Classical Heisenberg spins on the rectangular lattice, with J₁, J₂, J₃, J₄ and J₇

The infinite rectangular lattice consists of the integer points (x, y), with metric R² = x² + 2y². Each site has a classical unit vector S in three dimensions, and H = Σ J Sᵢ·Sⱼ, counting each pair once, with couplings labelled by symmetry class.

class | R² | example | pairs per site
1 | 1 | (0,0) to (1,0) | 1
2 | 2 | (0,0) to (0,1) | 1
3 | 3 | (0,0) to (1,1) | 2
4 | 4 | (0,0) to (2,0) | 1
7 | 9 | (0,0) to (1,2) | 2

Bound the ground-state energy per site, E₀, for (J₁, J₂, J₃, J₄, J₇) = (−6, 2, 1, 2, 1), (3, 1, 1, 1, −1), (10, 8, 4, 6, 1) and (−20, −3, −5, 10, −1).

Decimal bounds are rounded outwards (lower ones down, upper ones up). Gaps come from the printed bounds.

The Luttinger–Tisza method relaxes |S| = 1 on every site to ⟨|S|²⟩ = 1 on average. The energy is then a quadratic form in Fourier modes, so E₀ ≥ min λ(k), where λ is Λ = ½ Σ J e^(ik·r), summed over the separations r. Here k·r = ux + vy.
Λ = J₁ cos u + J₂ cos v + 2J₃ cos u cos v + J₄ cos 2u + 2J₇ cos u cos 2v

Symmetric points of the zone give:
k₁ = (0°, 0°): J₁ + J₂ + 2J₃ + J₄ + 2J₇
k₂ = (180°, 0°): J₂ + J₄ − J₁ − 2J₃ − 2J₇
k₃ = (0°, 180°): J₁ − J₂ − 2J₃ + J₄ + 2J₇
k₄ = (180°, 180°): 2J₃ + J₄ − J₁ − J₂ − 2J₇

For (−6, 2, 1, 2, 1), in terms of each class's mean C = ⟨Sᵢ·Sⱼ⟩, the energy per site is E = −6C₁ + 2C₂ + 2C₃ + 2C₄ + 2C₇ ≥ −14. A squared sum of the spins a, b, c, … of a cluster is never negative, and averaging it over the cluster's symmetry images constrains these means. Brackets give the classes of its pairs. Elaborate squares can do better than simple ones, but are listed only where they match the best bound from λ.
On the straight row a (0,0), b (1,0), c (2,0) [ab, bc in class 1; ac in 4], ⟨|2b − a − c|²⟩ = 6 − 8C₁ + 2C₄, so L₁ = 3 − 4C₁ + C₄ ≥ 0.
On the 4-site cluster a (−1,0), b (1,0), c (0,1), d (0,2) [cd in 2; ac, bc in 3; ab in 4; ad, bd in 7], ⟨|a + b + 2c + 2d|²⟩ = 10 + 8C₂ + 8C₃ + 2C₄ + 8C₇, so L₂ = 5 + 4C₂ + 4C₃ + C₄ + 4C₇ ≥ 0. So E + 7 = (3/2)L₁ + (1/2)L₂ ≥ 0.
In floating point, λ = 2, 6, −6, 6 at the symmetric points. A numerical search suggests the line k = (0, q). Along it, with t = cos q, λ = 4t² + 4t − 6, which is least at t = −1/2, where it is −7. The least found is −7, at k = (0°, 120°).
Coplanar spins at azimuth k·r on the site at r, with k = (0°, 120°), all at polar angle 90° (as whenever none is given), have C = (1, −1/2, −1/2, 1, −1/2) and E = −7. So E₀ = −7. Relative to the size of the upper bound, the gaps were 100% (bonds) and 0 (squares). The lower bound used only ⟨|S|²⟩ = 1, so it holds for every mode. The uniform mode has eigenvalue 2, so at magnetization M, E ≥ −7 + 9M², and a field h ≥ 18, which adds −hM, saturates the spins.

For (3, 1, 1, 1, −1), E = 3C₁ + C₂ + 2C₃ + C₄ − 2C₇ ≥ −9.
On the rectangle a (0,0), b (1,0), c (0,1), d (1,1) [ab, cd in 1; ac, bd in 2; ad, bc in 3], ⟨|a + b − c − d|²⟩ = 4 + 4C₁ − 4C₂ − 4C₃, so L₃ = 1 + C₁ − C₂ − C₃ ≥ 0.
On a (0,0), b (1,0), c (2,0), d (0,1), e (1,1), f (2,1) [ab, bc, de, ef in 1; ad, be, cf in 2; ae, bd, bf, ce in 3; ac, df in 4; af, cd in a further class 5, with R² = 6], ⟨|a + 2b + c + d + 2e + f|²⟩ = 12 + 16C₁ + 12C₂ + 16C₃ + 4C₄ + 4C₅, so 3 + 4C₁ + 3C₂ + 4C₃ + C₄ + C₅ ≥ 0. On a (1,−1), b (0,0), c (1,0), d (2,0), e (0,1), f (2,1) [bc, cd in 1; ac, be, df in 2; ab, ad, ce, cf in 3; bd, ef in 4; bf, de in 5; ae, af in 7], ⟨|4a + b + c + d − 2e − 2f|²⟩ = 27 + 4C₁ + 8C₃ + 10C₄ − 32C₇ − 8C₅ ≥ 0. Adding these two with weights 8 and 1 cancels C₅ and leaves L₄ = 51 + 36C₁ + 24C₂ + 40C₃ + 18C₄ − 32C₇ ≥ 0. So E + 65/16 = (1/2)L₃ + (1/16)L₄ + (1/4)(1 + C₁) + (1/8)(1 − C₄) ≥ 0.
Here λ = 5, −1, −1, 1 at the symmetric points. A numerical search suggests the line k = (180°, q). Along it, with t = cos q, λ = 4t² − t − 4, which is least at t = 1/8, where it is −65/16. The least found is −4.0625, at k = (180°, 82.8°).
Coplanar spins with k = (180°, 82.8°) have C = (−1, 0.12533, −0.12533, 1, 0.96858) and E ≤ −4.0624. So −65/16 ≤ E₀ ≤ −4.0624. The gaps were 122% (bonds) and 0.0025% (squares, at the level of rounding).

For (10, 8, 4, 6, 1), E = 10C₁ + 8C₂ + 8C₃ + 6C₄ + 2C₇ ≥ −34.
On (0,0), (2,0), (1,2) [ab in 4; ac, bc in 7], L₅ = ⟨|3a + 3b + c|²⟩ = 19 + 18C₄ + 12C₇ ≥ 0.
On the sites of L₁, L₆ = ⟨|3a + b + 3c|²⟩ = 19 + 12C₁ + 18C₄ ≥ 0.
On the sites of L₃, ⟨|a + b + c + d|²⟩ = 4 + 4C₁ + 4C₂ + 4C₃, so L₇ = 1 + C₁ + C₂ + C₃ ≥ 0. So E + 43/3 = (1/6)L₅ + (1/6)L₆ + 8L₇ ≥ 0.
Here λ = 34, −6, 2, −6 at the symmetric points. A numerical search suggests the line k = (q, 180°). Along it, with t = cos q, λ = 12t² + 4t − 14, which is least at t = −1/6, where it is −43/3. The least found is −43/3, at k = (99.6°, 180°).
Coplanar spins with k = (99.6°, 180°) have C = (−0.16677, −1, 0.16677, −0.94438, −0.16677) and E ≤ −14.3333. So −43/3 ≤ E₀ ≤ −14.3333. The gaps were 137% (bonds) and 0.00023% (squares, at the level of rounding).

For (−20, −3, −5, 10, −1), E = −20C₁ − 3C₂ − 10C₃ + 10C₄ − 2C₇ ≥ −45.
On (0,0), (2,0), (1,1) [ac, bc in 3; ab in 4], ⟨|2c − a − b|²⟩ = 6 − 8C₃ + 2C₄, so L₈ = 3 − 4C₃ + C₄ ≥ 0.
On the sites of L₁, L₉ = ⟨|a − b + c|²⟩ = 3 − 4C₁ + 2C₄ ≥ 0.
On the sites of L₅, ⟨|a + b − 2c|²⟩ = 6 + 2C₄ − 8C₇, so L₁₀ = 3 + C₄ − 4C₇ ≥ 0. So E + 27 = 3L₁ + (5/2)L₈ + 2L₉ + (1/2)L₁₀ + 3(1 − C₂) ≥ 0.
Here λ = −25, 39, 1, 25 at the symmetric points. A numerical search suggests the line k = (q, 0). Along it, with t = cos q, λ = 20t² − 32t − 13, which is least at t = 4/5, where it is −129/5. The least found is −129/5, at k = (36.9°, 0°). A grid of N steps along each reciprocal period misses at most B(2π/N)²/8, where B sums bounds on Λ's second derivatives in those phases. With B = 93, the grids N = 8, 64, 8192 (refined only where needed, in interval arithmetic) have the least λ = −25.6274, −25.7854, −129/5, and so prove E₀ ≥ −32.8, −25.898, −25.8001.
Coplanar spins with k = (36.9°, 0°) have C = (0.7996847, 1, 0.7996847, 0.2789911, 0.7996847) and E ≤ −25.7999. So −25.8001 ≤ E₀ ≤ −25.7999. The gaps were 74% (bonds), 4.7% (squares) and 0.00078% (Luttinger–Tisza, all from the grid and rounding).